Error bounds on the C5–C6 π bond order in all-trans-dodecahexaene

All-trans-dodecahexaene, C₁₂H₁₄, has the SMILES C=C/C=C/C=C/C=C/C=C/C=C, whose order numbers its heavy atoms. It is held planar, with these (y, z) in Å and their images under (y, z) → (−y, −z): C1 (−0.25, 6.78), C2 (0.38, 5.59), C3 (−0.29, 4.31), C4 (0.35, 3.11), C5 (−0.31, 1.84), C6 (0.33, 0.64), H on C1 (−1.34, 6.85), H on C1 (0.29, 7.72). The other hydrogens lie on the outer bisectors, with C–H = 1.09 Å. Ĥ is the Coulomb Hamiltonian of 8 of its 12 valence π electrons (78 electrons in all are frozen) in 8 orbitals: π₃² π₄² π₅² π₆² of Hartree–Fock (RHF) in 6-31G, and the lowest 4 of the 6 virtual π combinations closest to the STO-3G space. Its rounded integrals define a finite-basis problem, not the continuum one. Energies are in mEh, with totals counted from E(RHF) = −462.303 Eh. The Fock levels are π₃ −424 (15% each on C11 and C2), π₄ −375 (14% each on C1 and C12), π₅ −311 (15% each on C1 and C12), π₆ −245 (13% each on C5 and C8), π₇ 116 (13% each on C5 and C8), π₈ 197 (14% each on C4 and C9), π₉ 280 and π₁₀ 349 (15% each on C11 and C2). Percentages are uncertified weights of orbitals on atoms and, below, of vectors in excitations i → a of the RHF determinant (only the largest are listed).

ψ is the lowest of 900 ¹Ag states (in C₂h), and A is the C5–C6 π bond order, ½(u†v + v†u) summed over spin, for their atomic p_x orbitals u and v, averaged over its C₂h images. Operators are projected on these states. Atomic orbitals are the valence STO-3G functions, projected on all valence π orbitals, inactive ones included, and Löwdin-orthogonalized. Enclose ⟨A⟩ in ψ from the means E, a and standard deviations σ, Δ of Ĥ, A in trial states φ: the normalized Møller–Plesset wavefunctions through a given order. A sharp floor under the second level may be used. Bounds are rounded outwards. Widths are taken from the printed bounds; other table entries, intermediate steps and diagnostics use unrounded values.

As an exception, ratios quoted in the text come from the printed numbers. Bounds on sin θ are rounded up, and the worst-case cos θ down.

The one-electron matrix of A has the rounded eigenvalues −0.22, −0.105, 0 (×4), 0.1, 0.217, and the frozen electrons add 0.345. Filling the unrounded ones from either end with 4 pairs gives A₋ = −0.31 ≤ A ≤ A₊ = 0.98. Shell by shell, RHF gives 0.3453 (frozen electrons) + 2×0.0696 (π₃) + 2×0.0755 (π₄) + 2×0.0015 (π₅) + 2×0.1126 (π₆) ≈ 0.86. The determinant's Δ² = 2×0.0494² (π₄ → π₈) + 2×0.0484² (π₅ → π₉) + 2×0.0480² (π₆ → π₈) + 2×0.0474² (π₅ → π₇) + 2×0.0426² (π₃ → π₉) + 2×0.0414² (π₄ → π₁₀) + … ≈ 0.171², and its σ² = 208² is 7.7% π₅ π₆ → π₇ π₈, 6.5% π₄ π₆ → π₇ π₉ and 5.6% π₃ π₆ → π₇ π₁₀. The second ¹Ag level (28% π₆² → π₇²), rounded down, is β = 174. A verified Cholesky factorization of Ĥ − β plus a rank-one term proves that only ψ lies below it (this step needs the whole matrix, and is not timed below).

Write ψ = φ cos θ + χ sin θ, with χ ⊥ φ. Any admixture of levels above β adds to the spread of φ's energy, so (Temple, Eckart) tan θ ≤ σ/(β − E), which for order 1 is 92.54/(174 + 53.7): at worst, sin θ = 0.377 and cos θ = 0.9262. If B ⪰ 0 has mean b in φ, Cauchy–Schwarz gives ⟨B⟩ ≥ ⟨ψ|B|φ⟩²/b ≥ (b cos θ − Δ sin θ)²/b for a positive bracket (Weinhold). Here a = 0.854 and Δ = 0.1888. For B = A + 0.31 the bracket is 1.164×0.9262 − 0.1888×0.377 = 1.007, so ⟨A⟩ ≥ −0.31 + 1.007²/1.164 ≈ 0.56. For B = 0.98 − A the bracket is 0.126×0.9262 − 0.1888×0.377 = 0.046, so ⟨A⟩ ≤ 0.98 − 0.046²/0.126 ≈ 0.97.

The same steps for each trial state, with the milliseconds taken to find it, give:
φ | dimension | ms | E | σ | a | Δ | sin θ ≤ | lower | upper
RHF | 1 | <0.1 | 0.0 | 208 | 0.863 | 0.171 | 0.767 | 0.01 | A₊
order 1 | 81 | 0.5 | −53.7 | 92.5 | 0.854 | 0.189 | 0.377 | 0.56 | 0.97
order 2 | 611 | 0.8 | −64.6 | 50.2 | 0.840 | 0.206 | 0.206 | 0.70 | 0.92
order 3 | 891 | 1 | −67.7 | 29.7 | 0.831 | 0.216 | 0.122 | 0.76 | 0.89
order 4 | 900 | 2 | −68.7 | 17.9 | 0.825 | 0.222 | 0.0738 | 0.786 | 0.857
order 6 | 900 | 2 | −69.2 | 6.67 | 0.819 | 0.227 | 0.0275 | 0.806 | 0.832
order 8 | 900 | 3 | −69.3 | 2.48 | 0.8175 | 0.229 | 0.0102 | 0.8126 | 0.8222

The RHF value, 0.86349, is first excluded by order 4, and order 8 proves that correlation in this space lowers ⟨A⟩ by 0.0412 to 0.0509. The width at order 8 is 20% of 0.0470, the distance from RHF's 0.8635 to the uncertified true 0.8165.

Diagonalization (uncertified) gives E₀ = −69.29 and ⟨A⟩ = 0.81653, and locates the slack. For some of the trial states, the table compares the bound on sin θ that an exact E₀ would allow with the true value, and then shows what the error χ is made of and how much it changes ⟨A⟩:
φ | E − E₀ | Eckart's √((E − E₀)/(β − E₀)) | true sin θ | χ | unsigned cosine of χ and (A − a)φ | linear term, sin 2θ ⟨χ, Aφ⟩ | ⟨A⟩ − a
order 1 | 16 | 0.26 | 0.18 | 77% doubles | 0.39 | −0.027 | −0.037
order 2 | 4.7 | 0.14 | 0.11 | 66% doubles | 0.45 | −0.019 | −0.023
order 3 | 1.6 | 0.081 | 0.063 | 60% doubles | 0.46 | −0.013 | −0.014
order 4 | 0.57 | 0.049 | 0.038 | 57% doubles | 0.46 | −0.0078 | −0.0083
order 6 | 0.078 | 0.018 | 0.014 | 53% doubles | 0.43 | −0.0028 | −0.0029

At order 2, the bound on sin θ is 1.9 times the truth: it allows for an error only 243 above E₀, while the root-mean-square excitation is 479.

With order 8's sin θ ≤ 0.0102, the same quantity at some other places (* averaged over equivalent places) is bounded too:
place | range | RHF | a | Δ | lower | upper
C1–C2* | [−0.64, 0.98] | 0.9356 | 0.8858 | 0.201 | 0.8815 | 0.8899
C2–C3* | [−0.31, 0.99] | 0.348 | 0.378 | 0.251 | 0.373 | 0.384
C3–C4* | [−0.1, 1] | 0.8733 | 0.8300 | 0.172 | 0.8264 | 0.8336
C4–C5* | [−0.15, 0.99] | 0.3767 | 0.4066 | 0.232 | 0.4018 | 0.4114
C6–C7 | [−0.41, 0.96] | 0.377 | 0.403 | 0.360 | 0.396 | 0.411

This proves the order C2–C3 < {C6–C7, C4–C5} < C5–C6 < C3–C4 < C1–C2.